A bulk donor with Weyl spin–orbit coupling, in a Zeeman field

In effective atomic units, H = ½p² + 0.2σ·p − 0.2σ_z − 1/r, with Pauli matrices σ. Enclose E, the lowest level with J_z = L_z + σ_z/2 = 3/2, in the 3D continuum.

Bounds are rounded outwards (lower ones down, upper ones up). Gaps and percentages come from the printed numbers.

Without the attraction, H₀ has the lowest band ½p² − √((0.2p_x)² + (0.2p_y)² + (0.2p_z − 0.2)²). At its minimum the spin lies along the field, and the energy is E₀ = −0.2²/2 − 0.2 = −0.22.

Absorbing the coupling into a matrix gauge field costs at most (0.04 + 0.04 + 0.04)/2, so the diamagnetic inequality gives E ≥ −0.5 − 0.06 − 0.2 = −0.76. Giving 0.355p² to the attraction puts its lowest level in this sector, n = 2, at −0.125/0.71. Then the band of H₀ − 0.355p² starts at −0.2²/0.58 − 0.2 = −39/145. Together, E ≥ −0.4451. From above, the trial function r e^(−λr) with nℓ, m, spin = 2p, 1, ↑ has ⟨H⟩ = 0.5λ² − 0.5λ − 0.2, and λ = 0.5 gives E ≤ −0.325.

To prove E ≥ ε, show that H − ε has no negative eigenvalue. For a share t of the kinetic energy, write H − ε = [t(p² + λ²)/2 − 1/r] + W. The bracket is diagonal in the Sturmians, which are Coulomb functions with the common exponent λ and ⟨1/r⟩ = 1, here times i^ℓ. Its entries are tλn − 1, with n = radial nodes + ℓ + 1, so only the first few are negative. If W ≥ 0, then W ≥ WP(PWP)⁻¹PW for any projector P (Aronszajn), and with P on a few Sturmians that leaves a finite matrix. For one function φ, with w = ⟨s, Wφ⟩ on each Sturmian s, the determinant changes sign, so that one negative eigenvalue is lifted, if ⟨φ, Wφ⟩ + Σw²/(tλn − 1) < 0. Sturmians left out of a table have w = 0.

Take t = 0.71, λ = 0.6 and ε = −0.399. Then the band of H₀ − 0.355p² starts at −0.2²/0.58 − 0.2 = −39/145. That is at least ε + tλ²/2 = −0.2712, so W ≥ 0. For the single Sturmian φ with nℓ, m, spin = 2p, 1, ↑,
  Wφ = [0.348/r + 0.219 + 0.2σ·p − 0.2σ_z]φ.
The table has each operator's element between s and φ at λ = 1. By scaling, w is their sum with the weights 0.219/0.6 = 0.365, 0.2 and −0.2/0.6 ≈ −0.33333, plus 0.348 for s = φ.
s (nℓ, m, spin) | overlap | σ·p | σ_z | w | tλn − 1 | w²/(tλn − 1)
2p, 1, ↑ | 2 | 0 | 2 | 0.4113 | −0.148 | −1.143
3p, 1, ↑ | −1 | 0 | −1 | −0.03167 | 0.278 | 0.0036
3d, 2, ↓ | 0 | −2 | 0 | −0.4000 | 0.278 | 0.5755
3d, 1, ↑ | 0 | 1 | 0 | 0.2000 | 0.278 | 0.1439
The last column and ⟨φ, Wφ⟩ = 0.4113 add up to −0.0087 < 0. That lifts the bracket's only negative entry, so E ≥ −0.399.

A mixture φ = Σ c·s does better, at t = 0.62, λ = 0.6 and ε = −0.367. Then the band of H₀ − 0.31p² starts at −0.2²/0.76 − 0.2 = −24/95. That covers ε + tλ²/2 = −0.2554. With ⟨X⟩ for ⟨s, Xφ⟩ at λ = 0.6,
  w = ⟨s, Wφ⟩ = 0.228·n·c + 0.187⟨1⟩ + 0.2⟨σ·p⟩ − 0.2⟨σ_z⟩.
s (nℓ, m, spin) | c | ⟨1⟩ | ⟨σ·p⟩ | ⟨σ_z⟩ | w | tλn − 1 | w²/(tλn − 1)
2p, 1, ↑ | 20 | 68.33 | −11.00 | 68.33 | 6.032 | −0.256 | −142.1
3p, 1, ↑ | −1 | −38.33 | 0 | −38.33 | −0.1857 | 0.116 | 0.30
3d, 2, ↓ | 3 | 15.00 | −40.00 | −15.00 | −0.1430 | 0.116 | 0.18
3d, 1, ↑ | −5 | −25.00 | 20.00 | −25.00 | 0.9050 | 0.116 | 7.061
4p, 1, ↑ | 0 | 2.635 | 3.479 | 2.635 | 0.6615 | 0.488 | 0.90
4d, 2, ↓ | 0 | −6.124 | 2.449 | 6.124 | −1.880 | 0.488 | 7.243
4d, 1, ↑ | 0 | 10.21 | −1.225 | 10.21 | −0.3777 | 0.488 | 0.29
4f, 2, ↓ | 0 | 0 | 8.573 | 0 | 1.715 | 0.488 | 6.027
4f, 1, ↑ | 0 | 0 | −5.422 | 0 | −1.084 | 0.488 | 2.408
Here Σ cw = 115.9 and the last column sums to −117.7. Their total is negative, so E ≥ −0.367.

Now P takes all Sturmians with n ≤ N. The upper bound is Rayleigh–Ritz's in the same shells, with its own λ, and both are checked in interval arithmetic.
N | functions | λ | t | lower | upper | gap/binding | seconds, given λ
2 | 1 | 0.65 | 0.66 | −0.399 | −0.325 | 0.53 | 0.009
3 | 4 | 0.65 | 0.56 | −0.3643 | −0.3562 | 0.058 | 0.009
4 | 9 | 0.65 | 0.54 | −0.35947 | −0.35905 | 0.0030 | 0.009
6 | 25 | 0.65 | 0.54 | −0.35927264 | −0.35927123 | 1.0e-5 | 0.01
8 | 49 | 0.65 | 0.54 | −0.3592720675 | −0.3592720639 | 2.6e-8 | 0.01
The binding energy obeys 0.1392720639 ≤ E₀ − E ≤ 0.1392720675, and relative gaps use its lower end. The earlier lower bounds fall short of the best upper one by 288% (diamagnetic inequality), 62% (shared kinetic energy), 29% (one-function projection) and 5.5% (mixture).

Perturbation theory from −1/8 adds −0.2 at first order, and −0.1 (ℓ = 2) at second order. Its total, −0.4250, is below the best lower bound by 47% of the binding energy.

Keeping only the lowest angular momenta, at N = 6 and the same λ, with t searched afresh:
max ℓ | its weight in ψ at N = 8 (uncertified) | lower | upper
1 | 0.8145 | −0.401 | −0.324
2 | 0.1736 | −0.3634 | −0.3571
3 | 0.0114 | −0.35941 | −0.35917
4 | 4.7e-4 | −0.3592761 | −0.3592682

The best Ritz function's moments (uncertified), with the first trial's in brackets, are ⟨1/r⟩ ≈ 0.272 (0.250), ⟨r⟩ ≈ 4.56 (5.00), ⟨σ·p⟩ ≈ −0.335 (0) and ⟨σ_z⟩ ≈ 0.949 (1.00).

Other levels, bounded the same way:
sector | level | lower | upper | level − E ≥ | ≤
J_z = 1/2 | 1 | −0.74192 | −0.74191 | −0.38265 | −0.38263
J_z = −1/2 | 1 | −0.43030 | −0.43029 | −0.07103 | −0.07101
J_z = −3/2 | 1 | −0.28657 | −0.28656 | 0.07270 | 0.07272

The sector's lowest level of H + gσ_z is concave in g, and its slope is the mean ⟨σ_z⟩. So the chords between lower bounds at ±g and E ≤ −0.3592720639 enclose that mean.
g | lower at g | lower at −g | mean ≥ | ≤
0.06 | −0.3031426164 | −0.4167541408 | 0.935 | 0.959
0.006 | −0.3535839584 | −0.3649731254 | 0.9480 | 0.9502
0.0006 | −0.3587026605 | −0.3598416040 | 0.94900 | 0.94924